The magnetization curve of the spin-(1, 3/2) Heisenberg bond-alternating chain with single-ion anisotropy

Each cell n ∈ ℤ has spins aₙ and bₙ of lengths 1 and 3/2 (ħ = 1), and

H = H₀ − h Sᶻ_total, with H₀ = Σₙ [aₙ·bₙ − 2 bₙ·aₙ₊₁ − (aᶻₙ)² − (bᶻₙ)²].

Bound M, the ground state's Sᶻ per cell, for h ≥ 0.

Bounds on energies, M and h are rounded outwards (lower ones down, upper ones up). Widths come from the printed bounds.

Let e(h) be the ground-state energy per cell. At h = 1.2, the translates of

K = 0.4 a₁·b₁ + 0.6 a₂·b₂ − 2 b₁·a₂ − 0.2 (aᶻ₁)² − 0.8 (aᶻ₂)² − 0.6 (bᶻ₁)² − 0.4 (bᶻ₂)² − 0.6 aᶻ₁ − 0.6 aᶻ₂ − 0.6 bᶻ₁ − 0.6 bᶻ₂

add up to H. The lowest sectors of K begin at −7.968 for total Sᶻ = 0 (28 states), −7.804 for 1 (25), −7.889 for 2 (18) and −7.870 for 3 (10). So e(1.2) ≥ −7.968.

Below, L ≤ e comes in the same way from clusters of up to seven spins, with optimized weights. These are separate certificates, which are not printed, and L(1.2) = −7.939 improves on the bound from K. A matrix-product state with ⟨H₀⟩ ≤ ε and magnetization m (both rounded safely) gives e ≤ U = ε − hm, rounded up. Reversing all spins shows that M ≥ 0 for h > 0. A ground state at h is a trial state at h′, so (h′ − h)M ≤ U(h) − L(h′), and the best h′ on each side gives the last column. A cluster certificate proves M = 2.5 for h > 1.282.

h | ε | m | U | L | proved M
0 | −7.9349 | 0 | −7.9349 | −7.9366 | within ±0.0032
0.1 | −7.9349 | 0 | −7.9349 | −7.9366 | 0 to 0.0036
0.2 | −7.9349 | 0 | −7.9349 | −7.9366 | 0 to 0.0040
0.3 | −7.9349 | 0 | −7.9349 | −7.9367 | 0 to 0.0045
0.4 | −7.9349 | 0 | −7.9349 | −7.9368 | 0 to 0.0052
0.5 | −7.9349 | 0 | −7.9349 | −7.9369 | 0 to 0.0059
0.6 | −7.9349 | 0 | −7.9349 | −7.9371 | 0 to 0.0069
0.7 | −7.9349 | 0 | −7.9349 | −7.9373 | 0 to 0.0082
0.8 | −7.9349 | 0 | −7.9349 | −7.9375 | 0 to 0.011
0.9 | −7.9349 | 0 | −7.9349 | −7.9378 | 0 to 0.014
1 | −7.9349 | 0 | −7.9349 | −7.9381 | 0 to 0.021
1.1 | −7.9349 | 0 | −7.9349 | −7.9385 | 0 to 0.041
1.2 | −7.9349 | 0 | −7.9349 | −7.939 | 0 to 0.66
1.3 | −4.75 | 2.5 | −8 | −8 | 2.5

The trial energy −7.9349 exceeds L(1.2) by at most 0.0041, so M ≤ 0.0041/(1.2 − h) below 1.2. For 0 < h ≤ 0.9, this keeps M within 0 to 0.014. The trial state at h = 0 has, averaged over n, ⟨aₙ·bₙ⟩ = −1.831, ⟨bₙ·aₙ₊₁⟩ = 1.468, ⟨(aᶻₙ)²⟩ = 0.974 and ⟨(bᶻₙ)²⟩ = 2.195.

At h = 0.6, the rows 0 and 1.2 give (−7.9366 + 7.9349)/0.6 ≤ M ≤ (−7.9349 + 7.939)/0.6. That interval depends on the cluster (a run of sites in the order a₁, b₁, a₂, …) as follows.

best of up to three clusters of each length, by the sum of both L | L(0) | L(1.2) | M(0.6) | width, as a part of saturation | time
b₁a₂b₂ | −7.969 | −7.995 | 0 to 0.11 | 4.4% | 0.1 s
a₁…b₂ | −7.968 | −7.968 | 0 to 0.056 | 2.2% | 0.1 s
b₁…b₃ | −7.9412 | −7.949 | 0 to 0.024 | 0.96% | 0.9 s
b₁…a₄ | −7.9368 | −7.9401 | 0 to 0.0087 | 0.35% | 2 s
first table (up to 7 spins) | −7.9366 | −7.939 | 0 to 0.0069 | 0.28% | 6 s

The rounded table can't prove an exactly flat plateau, but it limits how wide one can be. A state of magnetization M has ⟨H₀⟩ ≥ L + hM for every row of the first table. To be a ground state it must lie at or below every trial energy, which is possible only between the fields listed here for chosen values of M, and in any case not beyond the saturation bound 1.282.

M | ⟨H₀⟩ ≥ | lowest h | highest h
0 | −7.9366 | 0 | (−4.75 + 7.9366)/2.5 ≤ 1.28
1/2 | −7.339 | (−7.339 + 7.9349)/0.5 ≥ 1.19 | (−4.75 + 7.339)/(2.5 − 0.5) ≤ 1.30
3/2 | −6.05 | (−6.05 + 7.9349)/1.5 ≥ 1.25 | (−4.75 + 6.05)/(2.5 − 1.5) ≤ 1.30